Bounds on ⟨1/r₁₂⟩ and ⟨p₁·p₂⟩ in the lowest S state of charges −2, −1, +6 with masses 1, 3, ∞

Particles 1, 2 and 3 have charges −2, −1, +6 and masses 1, 3, ∞, and move in continuous space. With ħ = 1,
H = p₁²/2 + p₂²/6 − 12/r₁ − 6/r₂ + 2/r₁₂,
where r₁ and r₂ are measured from particle 3.
The S sector has L = 0 and even parity. Enclose ⟨1/r₁₂⟩ and ⟨p₁·p₂⟩ in the lowest S state of the exact problem.

Bounds and intervals are rounded outwards (lower ends down, upper ends up), but coefficients to the nearest. Percentages come from the printed bounds.

Let E(h) be the sector's lowest level for H + hO. The exact state of H is a trial function for it, so E(h) ≤ E(0) + h⟨O⟩, and for h > 0
(E(h) − E(0))/h ≤ ⟨O⟩ ≤ (E(0) − E(−h))/h.
Both sides need lower bounds on E(±h), but only an upper bound on E(0), which Rayleigh–Ritz gives. The lower bounds are Temple's E ≥ ⟨H⟩ − σ²/(ρ − ⟨H⟩), with σ² the variance of Lehmann's optimal function. The number ρ bounds the second level of H ± hO from below. It comes from a comparison atom with a fixed centre, by Bazley's projection, which replaces 1/r₁₂ by the inverse of the matrix of r₁₂ on a few hydrogenic states. If each energy is enclosed to within δ, then for small h the interval's width is about |E″|h + 2δ/h, and the two errors balance at h = √(2δ/|E″|).

O = 1/r₁₂ in the S state. The functions are
ψ = P(Ω) exp(−12r₁ − 24r₂) + P(Ω − 1) exp(−18r₁ − 18r₂) + P(Ω − 1) exp(−41r₁ − 41r₂),
where each P(n) is any polynomial of degree n in r₁, r₂, r₁₂ (absent for n < 0).
h | ⟨O⟩ at Ω = 2 (18 terms, 0.08 s) | ⟨O⟩ at Ω = 4 (75 terms, 1 s) | ⟨O⟩ at Ω = 6 (196 terms, 10 s)
0.2 | [7.1, 8.6] | [7.89, 8.01] | [7.903, 8.000]
0.06 | [5.7, 10.1] | [7.925, 7.977] | [7.936, 7.966]
0.02 | [1, 15] | [7.913, 7.989] | [7.946, 7.957]
0.006 | [−14, 30] | [7.83, 8.07] | [7.9484, 7.9543]
0.002 | [−56, 72] | [7.62, 8.28] | [7.9464, 7.9562]
0.0006 | [−205, 221] | [6.8, 9.1] | [7.936, 7.966]
At h = −0.006, H + hO = 0.5p₁² + (1/6)p₂² − 12/r₁ − 6/r₂ + 1.994/r₁₂. Without the repulsion its second level is 1s2s at −85.50, and projecting on 7 states gives −79.76, which rounds down to ρ = −79.8. The last column's entry at h = 0.006 comes from E(−0.006) ≥ −109.1732974, E(0) ≤ −109.1255720 and E(0.006) ≥ −109.0778816, and the others likewise from bounds that aren't shown. The Ritz functions themselves give ⟨O⟩ = 7.9801, 7.9514 and 7.9513, uncertified. Second differences of Ritz values give |E″| ≈ 0.48, so the balance predicts h ≈ 0.052 at Ω = 4 (δ = 6.6e-4) and h ≈ 0.0060 at Ω = 6 (δ = 8.7e-6), and is quoted only where it fits the table.

O = p₁·p₂ in the S state.
h | ⟨O⟩ at Ω = 2 (18 terms, 0.1 s) | ⟨O⟩ at Ω = 4 (75 terms, 2 s) | ⟨O⟩ at Ω = 6 (196 terms, 20 s)
0.03 | [−3, 12] | [3.1, 6.9] | [3.2, 6.9]
0.009 | [−11, 21] | [4.3, 5.7] | [4.4, 5.6]
0.003 | [−39, 49] | [4.61, 5.42] | [4.83, 5.20]
0.0009 | [−138, 148] | [4.2, 5.9] | [4.95, 5.08]
0.0003 | [−421, 430] | [2.8, 7.3] | [4.967, 5.062]
0.00009 | [−1413, 1422] | [−3, 13] | [4.91, 5.12]
At h = −0.0003, |p₁·p₂| ≤ (p₁² + p₂²)/2 gives H + hO ≥ 0.49985p₁² + 0.16652p₂² − 12/r₁ − 6/r₂ + 2/r₁₂ (coefficients rounded). Without the repulsion its second level is 1s2s at −85.53, and projecting on 7 states gives −79.77, which rounds down to ρ = −79.8. The last column's entry at h = 0.0003 comes from E(−0.0003) ≥ −109.1270906, E(0) ≤ −109.1255720 and E(0.0003) ≥ −109.1240818, and the others likewise from bounds that aren't shown. The Ritz functions themselves give ⟨O⟩ = 5.017, 5.015 and 5.015, uncertified. Second differences of Ritz values give |E″| ≈ 120, so the balance predicts h ≈ 0.0033 at Ω = 4 (δ = 6.6e-4) and h ≈ 3.8e-4 at Ω = 6 (δ = 8.7e-6), and is quoted only where it fits the table.

What follows, from the best two ends in each table.
7.9484 ≤ ⟨1/r₁₂⟩ ≤ 7.9543, a width of 0.074% of its midpoint. By Jensen's inequality ⟨r₁₂⟩ ≥ 0.125.
4.967 ≤ ⟨p₁·p₂⟩ ≤ 5.062, a width of 1.9% of its midpoint. The two momenta are provably positively correlated.